The one-dimensional soft-Coulomb model of [H–He–H–H–H]³⁺

Three electrons on a continuous line repel by w(r) = 1/√(r² + 0.25), in atomic units. Fixed nuclei of charges 1, 2, 1, 1 and 1 at x = −3, −1.5, 0, 1.5 and 3 attract each with v(x) = −1/√((x + 3)² + 0.25) − 2/√((x + 1.5)² + 0.25) − 1/√(x² + 0.25) − 1/√((x − 1.5)² + 0.25) − 1/√((x − 3)² + 0.25). E is the lowest doublet. Nuclear repulsion is not included.

Bounds, including those on v, orbital energies and Onsager's cost, are rounded outwards (lower ones down, upper ones up). Gaps and the percentage recovered come from the printed numbers.

Cutting the line at ±8 with Neumann conditions can only lower E, and v ≥ −0.827 outside. With one, two or three electrons out there, their repulsion dropped and the rest bounded as below, the energy is at least −8.263 − 0.827 = −9.090, −4.691 − 2 × 0.827 = −6.345 or −3 × 0.827 = −2.481. So a lower bound for |x| < 8 holds on the whole line, up to −9.090.

At the nuclei, v(−3) = −2 − 2/√2.5 − 1/√9.25 − 1/√20.5 − 1/√36.25 = −3.981, v(−1.5) = −1/√2.5 − 4 − 1/√2.5 − 1/√9.25 − 1/√20.5 = −5.815, v(0) = −1/√9.25 − 2/√2.5 − 2 − 1/√2.5 − 1/√9.25 = −4.555, v(1.5) = −1/√20.5 − 2/√9.25 − 1/√2.5 − 2 − 1/√2.5 = −4.143 and v(3) = −1/√36.25 − 2/√20.5 − 1/√9.25 − 1/√2.5 − 2 = −3.569. Inside the cuts, orbitals 1 to 4 have energies of at least −4.691, −3.792, −3.287, −2.836. Dropping w gives E ≥ −2 × 4.691 − 3.792 = −13.174.

Onsager: w is positive definite, so the three electrons with countercharges 0.4, 1.1, 0.6, 0.5 and 0.3 at −3, −1.5, 0, 1.5 and 3 have energy ≥ 0, self-terms included. In place of their repulsion, v becomes −0.6/√((x + 3)² + 0.25) − 0.9/√((x + 1.5)² + 0.25) − 0.4/√(x² + 0.25) − 0.5/√((x − 1.5)² + 0.25) − 0.7/√((x − 3)² + 0.25), at a cost of ½(3 + 0.4² + 1.1² + 0.6² + 0.5² + 0.3²)w(0) + 1.55w(1.5) + 0.97w(3) + 0.53w(4.5) + 0.12w(6) ≤ 6.507. The new levels inside the cuts give E ≥ −2 × 2.147 − 1.798 − 6.507 = −12.599, recovering 27% of w's effect (about 2.16).

A preliminary trial state gives E ≤ −11.01. Bazley's inequality w ≥ P[P(w + c)⁻¹P]⁻¹P − c holds for any projection P and shift c > 0. If P keeps the orbital products with energy under the cutoff −11.01 + 3c, all others stay at or above −11.01, and a finite matrix gives the bound. Projected singly, the pairs in the orbitals (1,1,2), even or odd under exchange, would trade means for harmonic means:
pair | number | ⟨w⟩ | 1/⟨1/(w + 0.05)⟩ − 0.05
(1,1) even | 1 | 1.263 | 1.042
(1,2) odd | 1.5 | 0.709 − 0.149 ≈ 0.560 | 0.471
(1,2) even | 0.5 | 0.709 + 0.149 ≈ 0.858 | 0.602
First order is about −13.174 + 1.263 + 1.5 × 0.560 + 0.5 × 0.858 ≈ −10.642. The cutoff −10.86 keeps twelve doublets and gives −11.111. The best trial state's main configurations in the first eight orbitals have these uncertified weights.
orbitals | energy | in that matrix's lowest state | in the best trial state
(1,1,2) | −2 × 4.691 − 3.792 = −13.174 | 0.6568 | 0.6263
(1,1,3) | −2 × 4.691 − 3.287 = −12.669 | 0.2653 | 0.2616
(1,1,4) | −2 × 4.691 − 2.836 = −12.218 | 0.0505 | 0.0558
(1,2,4) | −4.691 − 3.792 − 2.836 = −11.319 | 0.0097 | 0.0168
(1,2,3) | −4.691 − 3.792 − 3.287 = −11.770 | 0.0129 | 0.0141
(1,3,4) | −4.691 − 3.287 − 2.836 = −10.814 | left out | 0.0069
(2,2,3) | −2 × 3.792 − 3.287 = −10.871 | 0.0034 | 0.0058
all others | – | 0.0014 | 0.0127

Rayleigh–Ritz with walls at ±8 gives upper bounds, and gaps are relative to w's effect, 2.16.
c | cutoff | Neumann states | lower | upper | gap | time
0.05 | −10.86 | 12 | −11.12 | −10.97 | 6.9% | 30 ms
0.5 | −9.51 | 37 | −11.048 | −11.003 | 2.1% | 40 ms
1 | −8.01 | 106 | −11.031 | −11.013 | 0.83% | 50 ms
2 | −5.01 | 428 | −11.0219 | −11.0167 | 0.24% | 0.15 s
3 | −2.01 | 1038 | −11.0197 | −11.0175 | 0.10% | 0.73 s
At the fixed cutoff −5.01, c = 0.1 gives −11.0318, c = 1 gives −11.0245, c = 2 gives −11.0219 and c = 2.2 gives only the omitted states' −5.01 − 3 × 2.2 = −11.61. Altogether −11.0197 ≤ E ≤ −11.0175.

Moving the five nuclei gives:
spacings | nuclear repulsion | that plus E
0.5, 0.5, 0.5, 0.5 | 6w(0.5) + 4w(1) + 3w(1.5) + w(2) = 14.4454 | [−2.3044, −2.2986]
1, 1, 1, 1 | 6w(1) + 4w(2) + 3w(3) + w(4) = 8.5413 | [−4.6667, −4.6637]
1.5, 1.5, 1.5, 1.5 | 6w(1.5) + 4w(3) + 3w(4.5) + w(6) = 5.93861 | [−5.0811, −5.0788]
2, 2, 2, 2 | 6w(2) + 4w(4) + 3w(6) + w(8) = 4.5257 | [−5.0936, −5.0847]
3, 3, 3, 3 | 6w(3) + 4w(6) + 3w(9) + w(12) = 3.0532 | [−5.003, −4.980]
So along this path the total has a local minimum between (1.5, 1.5, 1.5, 1.5) and (3, 3, 3, 3).